Bottom of the lowest band, from local energies, in a triclinic lattice with space group P1̄

A particle in the infinite continuum has H = −∇² + V, where

V = 0.2 C₁ − 0.2 C₂ + 0.1 C₃
C₁ = cos x
C₂ = cos y
C₃ = cos z

The coordinates are the phases bᵢ·r of the cell's reciprocal basis, so ∇² = ∂x² + 0.5∂x∂y + 0.25∂x∂z + 1.25∂y² + 0.75∂y∂z + 1.5∂z², with energies in units of ħ²b₁²/2m. Reciprocal vectors G = (h, j, l) have integer entries, and |G|² = h² + 0.5hj + 0.25hl + 1.25j² + 0.75jl + 1.5l². Bound the least energy E₀, which is measured from V's mean.

Bounds are rounded outwards (lower ones down, upper ones up). Percentages come from the printed numbers.

Term by term, V ≥ v = −(0.2×1 + 0.2×1 + 0.1×1) = −0.5. To improve on E₀ ≥ −0.5, write H = (∇ + ∇S)†·(∇ + ∇S) + ε, with S real and periodic. Here ε = V + ∇²S − |∇S|² is the local energy of exp(−S). The first term is nonnegative and annihilates exp(−S), so min ε ≤ E₀ ≤ max ε (Barta).

Build S from C₁, C₂ and C₃. Each symmetrized wave C below has −∇²C = tC, so its coefficient in ∇Cᵢ·∇Cⱼ is that in CᵢCⱼ times (tᵢ + tⱼ − t)/2.

wave | t | size at most
C₁ | 1 | 1
C₂ | 1.25 | 1
C₃ | 1.5 | 1
C₄ = cos(x − y) | 1.75 | 1
C₅ = cos(y − z) | 2 | 1
C₆ = cos(x − z) | 2.25 | 1
C₇ = cos(x + y) | 2.75 | 1
C₈ = cos(x + z) | 2.75 | 1
C₉ = cos(y + z) | 3.5 | 1
C₁₀ = cos 2x | 4 | 1
C₁₁ = cos 2y | 5 | 1
C₁₂ = cos 2z | 6 | 1

C₁² = 1/2 + (1/2) C₁₀, so |∇C₁|² = 1/2 − (1/2) C₁₀
C₁C₂ = (1/2) C₄ + (1/2) C₇, so ∇C₁·∇C₂ = (1/8) C₄ − (1/8) C₇
C₁C₃ = (1/2) C₆ + (1/2) C₈, so ∇C₁·∇C₃ = (1/16) C₆ − (1/16) C₈
C₂² = 1/2 + (1/2) C₁₁, so |∇C₂|² = 5/8 − (5/8) C₁₁
C₂C₃ = (1/2) C₅ + (1/2) C₉, so ∇C₂·∇C₃ = (3/16) C₅ − (3/16) C₉
C₃² = 1/2 + (1/2) C₁₂, so |∇C₃|² = 3/4 − (3/4) C₁₂

For S = s₁C₁ + s₂C₂ + s₃C₃, ε has mean −0.5 s₁² − 0.625 s₂² − 0.75 s₃², and its terms include C₁ times 0.2 − s₁, C₂ times −0.2 − 1.25 s₂ and C₃ times 0.1 − 1.5 s₃.

The coefficients 0.2, −0.16 and 1/15 would make ∇²S cancel V. Tuned for a term-by-term estimate, S = 0.2 C₁ − 0.16 C₂ + 0.067 C₃ gives
ε = −0.03936675 − 0.0005 C₃ + 0.008 C₄ + 0.00402 C₅ − 0.001675 C₆ − 0.008 C₇ + 0.001675 C₈ − 0.00402 C₉ + 0.02 C₁₀ + 0.016 C₁₁ + 0.00336675 C₁₂.
The waves add up to at most 0.06726 in size, so E₀ ≥ −0.1067.

Tuned for the true minimum, S = 0.17 C₁ − 0.14 C₂ + 0.064 C₃ gives
ε = −0.029772 + 0.03 C₁ − 0.025 C₂ + 0.004 C₃ + 0.00595 C₄ + 0.00336 C₅ − 0.00136 C₆ − 0.00595 C₇ + 0.00136 C₈ − 0.00336 C₉ + 0.01445 C₁₀ + 0.01225 C₁₁ + 0.003072 C₁₂.
At (π/2, 3π/2, π/2), ε ≈ −0.0809, and subdivision proves −0.0921 ≤ ε ≤ 0.060 everywhere.

Since min ε is concave in S, it can be maximized numerically, and then proved by subdivision. The listed waves join S in order of their terms' sizes in the last ε above. The shortfall is measured from the upper end of −0.0388484 ≤ E₀ ≤ −0.0388483, which Ritz's method and a Schur complement give in 565 fully symmetric functions (the ground state is positive, so it has that symmetry).

waves in S | rounded coefficients of C₁, C₂, C₃ | E₀ ≥ | relative shortfall | time
C₁, C₂ and C₃ | 0.17, −0.14, 0.063 | −0.0921 | 137% | 0.1 s
+ C₁₀, C₁₁ | 0.19, −0.16, 0.064 | −0.0604 | 55% | 80 ms
+ C₄, C₅, C₇ | 0.20, −0.16, 0.064 | −0.0492 | 27% | 0.1 s
+ C₆, C₈, C₉, C₁₂ | 0.20, −0.16, 0.067 | −0.0432 | 11% | 0.1 s
+ 12 more from the previous row's ε | 0.20, −0.16, 0.067 | −0.03960 | 1.9% | 0.4 s
+ 24 more from the previous row's ε | 0.20, −0.16, 0.067 | −0.038927 | 0.20% | 1.8 s

The dual of the first row minimizes the energy over densities subject only to the uncertainty relation ⟨−∇²⟩ ≥ (1/4) ⟨C₁⟩²/⟨1/2 − (1/2) C₁₀⟩ and those for other mixtures of C₁, C₂ and C₃. These means are uncertified:

mean of | relaxed density | ground state
C₁ | −0.37 | −0.19
C₂ | 0.34 | 0.16
C₃ | −0.21 | −0.07
−∇² | 0.073 | 0.038

Second-order perturbation theory gives −0.2²×(1/2)/1 − 0.2²×(1/2)/1.25 − 0.1²×(1/2)/1.5 ≈ −0.03933, which is provably too low, by about 1.2% of |E₀|.